Quantum bond vibrations in a C₁₈H₁₆ skeleton with one six-membered ring and one eight-membered ring

In a Su–Schrieffer–Heeger model without Coulomb terms, 18 π electrons in all, each of spin ½, move on 18 carbon atoms, bonded along 1–2–3–4–5–6–7–8–9–10–11–12–13–14, 5–12, 9–18–17–16–15–10. The one-electron matrix h has −t on each of the 19 bonds, and each t is the coordinate of its own untruncated oscillator, with the potential (t − 1)²/κ and the quantum ω. In units of an unstrained bond's hopping, κ = 0.8 and ω = 0.05. Enclose the ground energy E, counted from the free oscillators' zero-point energy.

Bounds are rounded outwards (lower ones down, upper ones up), and both terms of a bond's energy are rounded so as to lower it. The tables' gaps come from the printed numbers.

At t = 1, det(x + h) = x¹⁸ − 19x¹⁶ + 147x¹⁴ − 602x¹² + 1419x¹⁰ − 1955x⁸ + 1519x⁶ − 598x⁴ + 90x² − 1. The occupied Hückel levels are −2.347, −2.056, −1.655, −1.579, −1.283, −1.129, −0.882, −0.566, −0.110, which before rounding give −23.213. A Lewis structure that doubles 1–2, 3–4, 5–6, 7–8, 9–18, 10–15, 11–12, 13–14, 16–17, at t = 1.8, gives E ≤ −9·2.8 = −25.2.

At any geometry the electrons' energy is at least −tr|X|, with X = h − μ, and tr|X| ≤ tr(A + XA⁻¹X)/2 for every matrix A > 0. That is quadratic in the t's, so H lies above a set of softened harmonic oscillators. For μ = 0 and a diagonal A, each atom adds −A/2. A bond gains −ct², with c the mean of 1/A on its two atoms, and its ground energy is −c/(1 − κc) + (ω/2)(√(1 − κc) − 1).
A = 2.3, as in McClelland's bound, gives E ≥ −18·1.15 − 19(0.6667 + 0.0049) = −33.4604. Better, take A = 1.7 on the two atoms with one bond, 2.2 on the twelve atoms with two bonds and 2.6 on the four atoms with three bonds:
two bonds of type 1–2: c = 195/374, 1 − κc = 109/187, energy −0.8945 − 0.006
seven bonds of type 2–2: c = 5/11, 1 − κc = 7/11, energy −0.7143 − 0.0051
eight bonds of type 2–3: c = 60/143, 1 − κc = 95/143, energy −0.6316 − 0.0047
two bonds of type 3–3: c = 5/13, 1 − κc = 9/13, energy −0.5556 − 0.0042
So E ≥ −(2·1.7 + 12·2.2 + 4·2.6)/2 − 2·0.9005 − 7·0.7194 − 8·0.6363 − 2·0.5598 = −33.1468.

From above, relaxing the bonds to t = 1 + κp, with p the bond order, moves the levels to −3.40, −3.00, −2.51, −2.39, −1.89, −1.76, −1.39, −1.06, −0.44, at an elastic cost of 6.318. From the unrounded levels, that determinant gives E ≤ −29.386, and mixing in states with one phonon and one electron–hole pair gives E ≤ −29.418 (40 ms). The unrounded levels' HOMO–LUMO gap goes from 0.220 to 0.888. The tables give upper minus lower bound relative to the upper bound's gain over Hückel, here 6.205. The choice A = |X|, with μ at the Fermi level, makes the inequality exact at one geometry. At the relaxed one its diagonal is 1.60, 2.10, 1.93, 1.96, 2.21, 1.83, 1.98, 1.87, 2.25, 2.26, 1.82, 2.21, 2.08, 1.62, 1.97, 2.02, 2.01, 1.98. The first two rows are worked above, and each later bound is a separate certificate with a full matrix A.
A | E ≥ | gap
a number | −33.4604 | 65%
by number of bonds | −33.1468 | 60%
|X| with every t ≈ 1.49 | no bound: the oscillators are unstable | undefined
|X| at the relaxed geometry | −29.560 | 2.3%
optimized (20 ms) | −29.557 | 2.2%

At the relaxed geometry the comparison potential touches the true one and is convex, so for classical nuclei that geometry is the global minimum (to 10⁻⁶ in energy). The optimized A leaves frequencies of 0.27 to 0.83 times ω. Against the determinant it loses 0.171, 1.4% of that in the potential's minimum and 98.6% in zero-point energy, while the phonon admixture gains 0.032. Uncertified:
bonds | Hückel p | relaxed t | mean t in the lower bound
1–2 | 0.85 | 1.74 | 1.73
2–3 | 0.50 | 1.31 | 1.31
3–4 | 0.75 | 1.68 | 1.67
4–5 | 0.51 | 1.32 | 1.33
5–6 | 0.70 | 1.64 | 1.61
5–12 | 0.34 | 1.23 | 1.25
6–7 | 0.50 | 1.31 | 1.34
7–8 | 0.78 | 1.69 | 1.67
8–9 | 0.41 | 1.26 | 1.28
9–10 | 0.54 | 1.46 | 1.45
9–18, 10–15 | 0.64 | 1.53 | 1.52
10–11 | 0.41 | 1.27 | 1.28
11–12 | 0.76 | 1.67 | 1.65
12–13 | 0.45 | 1.28 | 1.29
13–14 | 0.88 | 1.74 | 1.74
15–16, 17–18 | 0.64 | 1.51 | 1.52
16–17 | 0.67 | 1.54 | 1.53

one change | range of relaxed t | E ≥, relaxed A | E ≥, optimized A | E ≤ | gap
ω = 0.03 | as above | −29.491 | −29.490 | −29.406 | 1.4%
ω = 0.3 | as above | −30.423 | −30.346 | −29.557 | 12%
ω = 0.5 | as above | −31.114 | −30.919 | −29.649 | 20%
ω = 1 | as above | −32.841 | −32.221 | −29.835 | 36%
κ = 0.1 | 1.03 to 1.09 | −24.005 | −24.004 | −23.974 | 3.9%
κ = 0.2 | 1.07 to 1.18 | −24.795 | −24.793 | −24.739 | 3.5%
κ = 0.3 | 1.10 to 1.27 | −25.584 | −25.582 | −25.508 | 3.2%
κ = 1.2 | 1.32 to 2.14 | unstable | −32.787 | −32.615 | 1.8%
κ = 1.5 | 1.38 to 2.43 | unstable | −35.239 | −35.046 | 1.6%